Two-photon Rabi model: lowest level of a sector

A doublet (σz = ±1, σ₊ = σ₋† = |↑⟩⟨↓|) couples to an untruncated oscillator a. In units of a's quantum,
H = a†a + 0.1σz + 0.25(a² + a†²)(σ₊ + σ₋).
Enclose the lowest energy E among the states that H connects to |0,↓⟩ (no quanta).

Bounds are rounded outwards (lower ones down, upper ones up). Gaps, misses and percentage errors come from the printed numbers.

a²σ₊ annihilates |0,↓⟩, and a†²σ₊ and a†²σ₋ alternately generate |0,↓⟩, |2,↑⟩, |4,↓⟩, |6,↑⟩, |8,↓⟩, …. In this chain d(n) = ⟨n|H|n⟩ and β(n) = ⟨n−1|H|n⟩², counting sites from 0.
|4j,↓⟩: d(2j) = 4j − 0.1, β(2j) = 0.0625(4j)(4j−1).
|4j+2,↑⟩: d(2j+1) = (4j+2) + 0.1 = 4j + 2.1, β(2j+1) = 0.0625(4j+2)(4j+1).
Thus d = −0.1, 2.1, 3.9, 6.1, 7.9, 10.1, 11.9, 14.1, … and β = 0, 0.125, 0.75, 1.875, 3.5, 5.625, 8.25, 11.375, ….

For any weight q > 0, a link can lower the energy by at most qψ(n)² + (β/q)ψ(n−1)², by a completed square. So H ≥ diag R, with R(n) = d(n) − q(n) − β(n+1)/q(n+1) and q(0) = 0. The weights q(2j) = 0.625(4j) and q(2j+1) = 0.625(4j+2) give
R(2j) = 4j − 0.1 − 0.625(4j) − 0.1(4j+1) = 1.1j − 0.2,
R(2j+1) = 4j + 2.1 − 0.625(4j+2) − 0.1(4j+3) = 1.1j + 0.55.
So R = −0.2, 0.55, 0.9, 1.65, 2, … and E ≥ R(0) = −0.2.

Now keep sites 0 to 3 exact. Beyond site 3, R(n) ≥ R(4) = 2 ≥ x = −0.1609, so there the pivots of H − x, eliminated inwards by p(n) = d(n) − x − β(n+1)/p(n+1), are at least q(n). From q(4) = 5, rounding down:
p(3): 6.2609 − 3.5/5 → 5.5609
p(2): 4.0609 − 1.875/5.5609 → 3.7237
p(1): 2.2609 − 0.75/3.7237 → 2.0594
p(0): 0.0609 − 0.125/2.0594 → 0.0002
All are positive, so E ≥ −0.1609. The state ψ = (100, −17, 4, −1) has Σψ² = 10306 and Σdψ² = −1000 + 606.9 + 62.4 + 6.1 = −324.6, and the links subtract 2(1700√0.125 + 68√0.75 + 4√1.875) ≥ 1330.8, so ⟨H⟩ ≤ (−324.6 − 1330.8)/10306 ≤ −0.1606.

The coupling lowers the level by S = d(0) − E ≈ 0.0607. Each row is a separate certificate, whose pivots keep more digits than the worked ones.
last site kept | lower (pivots) | upper (chain cut there) | gap/S | time
1 | −0.1637 | −0.1554 | 0.14 | 3 ms
2 | −0.16097 | −0.16022 | 0.012 | 2 ms
3 | −0.160701 | −0.160643 | 9.6e-4 | 3 ms
4 | −0.1606819 | −0.1606772 | 7.7e-5 | 3 ms
5 | −0.16068026 | −0.16067989 | 6.1e-6 | 3 ms
6 | −0.160680136 | −0.160680108 | 4.6e-7 | 3 ms

The bound −0.2 misses by 65% of S, of which 59% is ⟨R⟩ − R(0) and 41% the dropped squares. Uncertified, ⟨a†a⟩ ≈ 0.0638 and ⟨σz⟩ ≈ −0.943.

Second-order perturbation theory about site 0 gives −0.1 − 0.125/2.2 ≈ −0.156818, which is too high by 6.4% of S. Fourth order adds (0.125/2.2²)(0.125/2.2 − 0.75/4) ≈ −0.003375, and the sum, −0.160193, is too high by 0.80% of S. Without the odd links (rotating-wave approximation) the lowest level is the unpaired |0,↓⟩, at −0.1, which is too high by 100% of S.

With the couplings scaled by λ, new round weights, and the miss and S taken from each row's upper bound:
λ | bound from the least R | E | its miss/S
0.25 | −0.10625 | [−0.10357, −0.10356] | 76%
0.5 | −0.1250 | [−0.1145, −0.1144] | 74%
1.5 | −0.2875 | [−0.2524, −0.2523] | 23%